Second-order perturbation theory made rigorous: a lower bound on the ²P° energy of Mn²²⁺

In Mn²²⁺, N = 3 electrons move around a fixed nucleus of charge Z = 25. In atomic units their nonrelativistic Hamiltonian is H = Σ h_i + Σ 1/r_ij, with h = −½∇² − Z/r and the second sum over the 3 pairs. We bound E, the lowest energy with total spin S = 1/2, orbital angular momentum L = 1 and odd parity, in the continuum and not just in a basis set. H conserves those and the z components of S and L, so we fix them all. States and levels of H always mean those of this sector. Working is shown rounded, but the final bounds have been verified in interval arithmetic from the exact integrals. Bounds on E are rounded outwards, and the windows between them come from the printed numbers. Some other working uses unrounded values, so its last digits may not match, and a number printed as zero may only be small.

Shells and pairs
The levels of h are −Z²/2n², which is −312.5 for the K shell (1s) and −78.125 for the L shell (2s and 2p). Call everything orthogonal to them external, or X. There h ≥ −Z²/18 = −34.72. The lowest occupation of the shells is K²L, with a one-electron energy of −(9/8)Z² = −703.125. Its only ²P° term comes from the configuration 1s² 2p. Call it Φ. Here are the hydrogenic pair states ψ, with the mean number of pairs that Φ has in each. The last column is the squared norm of the part of ψ/r₁₂ in which both electrons are external.
pair | number | ⟨r₁₂⟩ | ⟨1/r₁₂⟩ | both external
1s² ¹S | 1 | 0.08750 | 15.62 | 120
1s2p ¹P° | 1/2 | 0.2043 | 6.497 | 11.8
1s2p ³P° | 3/2 | 0.2153 | 5.643 | 2.74

The upper bound
Summed over the pairs, the repulsion is 15.62 + (1/2)·6.497 + (3/2)·5.643 = 27.34, so the hydrogenic state has the energy −675.79. With Z − q in place of Z in its orbitals, it has −(9/8)(Z² − q²) + 1.094(Z − q). That is least at q = 0.486, and gives E ≤ −676.05. Hydrogenic orbitals with the separate charges 24.7 for 1s and 23.3 for 2p give E ≤ −676.23.

Floors under the other states
Bazley's inequality says that 1/r₁₂ ≥ Π(Π r₁₂ Π)⁻¹Π for any projector Π on pair states. For each pair we may choose Π according to where the other electrons are, since that commutes with everything that acts on the pair. Take Π to project on the KK or KL pair states, whichever makes the number of K electrons 2, and Π = 0 if neither does. The resulting Hamiltonian conserves the occupation of the shells. With two K electrons, each pair within the K and L shells keeps a repulsion of 1/⟨r₁₂⟩. All other pairs keep nothing.

Each other occupation that occurs in the sector has a floor under its energy.
occupation | one-electron energy ≥ | lowest term | repulsion kept | floor
K²X | −659.72 | 1s² ¹S | 11.43 | −648.29
KL² | −468.75 | – | 0 | −468.75
KLX | −425.35 | – | 0 | −425.35
KX² | −381.94 | – | 0 | −381.94
L³ | −234.38 | – | 0 | −234.38
L²X | −190.97 | – | 0 | −190.97
LX² | −147.57 | – | 0 | −147.57
The only remaining occupation that symmetry doesn't rule out is X³, with a floor of −104.17.
Φ itself keeps a repulsion of 20.84, for an energy of −682.28. So far, then, E ≥ −682.29.

Treating Φ exactly
We needn't give up any repulsion in Φ. Let μ = ⟨Φ|H|Φ⟩ = −675.79, and let R = (H − μ)Φ be the residual. Divide the states orthogonal to Φ into parts, such that H is at least the operator that equals μ + g_c on part c, and let w_c be the squared norm of R in that part. For a state aΦ + Σ χ_c, completing the square in each χ_c gives
⟨H − μ + x⟩ ≥ x|a|² + Σ [2 Re(a⟨χ_c|R⟩) + (x + g_c)|χ_c|²] ≥ [x − Σ w_c/(x + g_c)]|a|².
So E ≥ μ − x whenever every x + g_c is positive and x ≥ Σ w_c/(x + g_c). This is the Feshbach–Schur, or Löwdin, bound. Each gap g_c is a floor less μ.

Since Φ is an eigenstate of Σ h_i, R is just the part of (Σ 1/r_ij)Φ that is orthogonal to Φ. Its weight in KX² is (1/2)·11.8 + (3/2)·2.74 = 10.0. Its weight in K²X can be estimated from the spherical mean Y(r) of the potential that an outer electron feels from the others. The external part of Y times its orbital has a squared norm of ⟨Y²⟩ less the part within K and L, which is 181.9 − 147.4 = 34.6 for 2p. That adds up to 34.6 over the outer electrons, and with exchange and the other moves it is 26.0. Its whole squared norm is the variance σ² = 218, and the lowest gap is g = 27.49. Temple's inequality would give x = σ²/g = 7.93. Our inequality with a single part needs x(x + 27.49) = 218, or x = 6.42. But not all of R lies at the lowest floor. With one part for each occupation, x = 1.40:
part | weight w | gap g | w/(x + g)
K²X | 26.0 | 27.49 | 0.90
KL² | 13.8 | 207.0 | 0.07
KLX | 40.6 | 250.4 | 0.16
KX² | 10.0 | 293.8 | 0.03
L³ | 0.665 | 441.4 | 0.00
L²X | 7.02 | 484.8 | 0.01
LX² | 120 | 528.2 | 0.23

Step 1
We can divide a part further by the hydrogenic shell n of its external electrons, counting the continuum as n = ∞. Beyond shell n, each has h ≥ −Z²/2(n + 1)². At each step we try separating the next shell wherever we can, as far as n = 4 for one external electron and n = 3 for two.

The Hamiltonian H′ behind the floors discards D = H − H′ ≥ 0, whose mean in Φ is Δ = 27.34 − 20.84 = 6.49. With P = |Φ⟩⟨Φ|, our bound amounts to dropping (1 − P)D(1 − P). If we drop (1 − τP)D(1 − τP) instead, R is multiplied by τ, and Φ loses (1 − τ)²Δ. Writing s = Σ w_c/(x + g_c), the condition becomes x ≥ (1 − τ)²Δ + τ²s, which at the best τ is x ≥ sΔ/(s + Δ).

Of the five divisions that we try, we list the best two.
try | x falls by
separate n = 3 in K²X | 0.22
separate n = 3 in LX² | 0.01
use the discarded repulsion | 0.24
So we use the discarded repulsion. Then x = 1.16, with s = 1.41.

Step 2
try | x falls by
separate n = 3 in K²X | 0.16
separate n = 3 in KLX | 0.01
separate n = 3 in KX² | 0.00
separate n = 3 in L²X | 0.00
separate n = 3 in LX² | 0.01
So we separate n = 3 in K²X. Then x = 1.00, with:
part | weight w | gap g | w/(x + g)
K²X with n = 3 for X | 7.03 | 27.49 | 0.25
K²X with n ≥ 4 for X | 19.0 | 42.68 | 0.44

Step 3
The floors don't need any repulsion in Φ. So where Π would put a pair's electron back in the L shell to make K²L, we can instead project on pairs with that electron in shell n = 3. The largest eigenvalue of r₁₂ is under 13.62/Z with a K partner, so that shell's floor in K²X rises by 25(2/13.62) = 3.67. But Φ then keeps only its KK repulsion, so Δ grows to 15.91.

try | x falls by
separate n = 4 in K²X | 0.04
separate n = 3 in KLX | 0.01
separate n = 3 in KX² | 0.00
separate n = 3 in L²X | 0.00
separate n = 3 in LX² | 0.01
let the n = 3 electron of K²X feel the repulsion | −0.08
So we separate n = 4 in K²X. Then x = 0.96, with:
part | weight w | gap g | w/(x + g)
K²X with n = 4 for X | 2.14 | 42.68 | 0.05
K²X with n ≥ 5 for X | 16.9 | 49.72 | 0.33

Step 4
try | x falls by
separate n = 3 in KLX | 0.01
separate n = 3 in KX² | 0.00
separate n = 3 in L²X | 0.00
separate n = 3 in LX² | 0.01
let the n = 3 electron of K²X feel the repulsion | −0.07
We keep a try only if it lowers x by at least 0.02, before rounding. Here none does, so we stop.

The proof
Take x = 0.97. The lowest gap of any state is 27.49, so every x + g_c is positive, and Σ w_c/(x + g_c) = 7.0266/28.463 + 2.1418/43.654 + 16.870/50.685 + 13.772/208.01 + 40.649/251.41 + 10.009/294.81 + 0.66532/442.38 + 7.0177/485.78 + 119.74/529.19 = 1.133. With Δ = 6.494, that makes sΔ/(s + Δ) = 0.965 ≤ x. So E ≥ μ − 0.97, with μ ≥ −675.79.

Result
−676.76 ≤ E ≤ −676.23. The window of 0.53 is 1.9% of the hydrogenic state's repulsion, where Bazley's inequality alone left 6.06. For comparison, the hydrogenic 1s² 2s ²S has a repulsion of 1.023Z, so with q = 0.455 its energy is at most −677.78. That proves that the lowest ²P° state lies at least 1.02 above the lowest ²S state.